Onsager's bound for 5 line charges in a round harmonic trap

5 classical line charges (or point vortices) move in a plane: 3 of kind A (charge q = 1, stiffness s = 1) and 2 of kind B (charge q = 1, stiffness s = 8). A pair at distance r has the energy −qq′ ln r, and the trap gives each particle qsρ²/2, where ρ is its distance from the centre. Enclose the lowest energy E₀.

Bounds are rounded outwards (lower ones down, upper ones up). Percentage gaps come from the printed bounds.

Onsager's idea is to smear each charge over a disc of radius a. By Newton's theorem that can only lower the repulsions, and it adds the self-energy q²(1/8 − ½ ln a). The result is a charged fluid, whose energy is convex in its density, so it can't lie below the fluid's equilibrium.

The fluid. A layer that encloses the charge y balances at ρ² = y/s, and adds (y/2)(1 − ln(y/s)) per unit charge, whose integral is y²(3/8 − ¼ ln(y/s)). Stiffer kinds lie inside, with empty gaps between them.
kind | y | ρ | energy
B | 0 to 2 | 0 to 0.5 | 2.886
A | 2 to 5 | 1.414 to 2.236 | −1.491
The total is 1.395.

Smearing also raises a particle's trap energy by (1/4)qsa². The two costs are least at a² = q/s, when the disc has the fluid's density, and then total q²(3/8 − ½ ln a). The table uses the unrounded a.
kind | a | cost each | cost in all
A | 1 | 0.375 | 1.125
B | 0.3536 | 0.89486 | 1.790
Subtracting 2.915 gives E₀ ≥ −1.520.

The best of 300 numerical descents gives −1.520 ≤ E₀ ≤ −0.900. Its particles lie at these ρ:
kind | fluid | crystal | 2a | median distance to the nearest particle of any kind
A | 1.41–2.24 | 3 at 1.72–1.74 | 2.00 | 1.54
B | 0.00–0.50 | 2 at 0.25 | 0.71 | 0.50

Overlapping discs account for 2.5% of the gap (uncertified, from unrounded values): 1 BB pair within 0.71, the closest at 0.50. The rest is the smeared crystal's energy above the fluid's. Relative to Σq² = 5, the gap is 12%. Other shapes, each at its best size, do no better:
smearing | lower bound | gap
hollow rings | −1.761 | 17%
Gaussian clouds | −1.616 | 14%
discs of one radius, 0.513 | −2.15 | 25%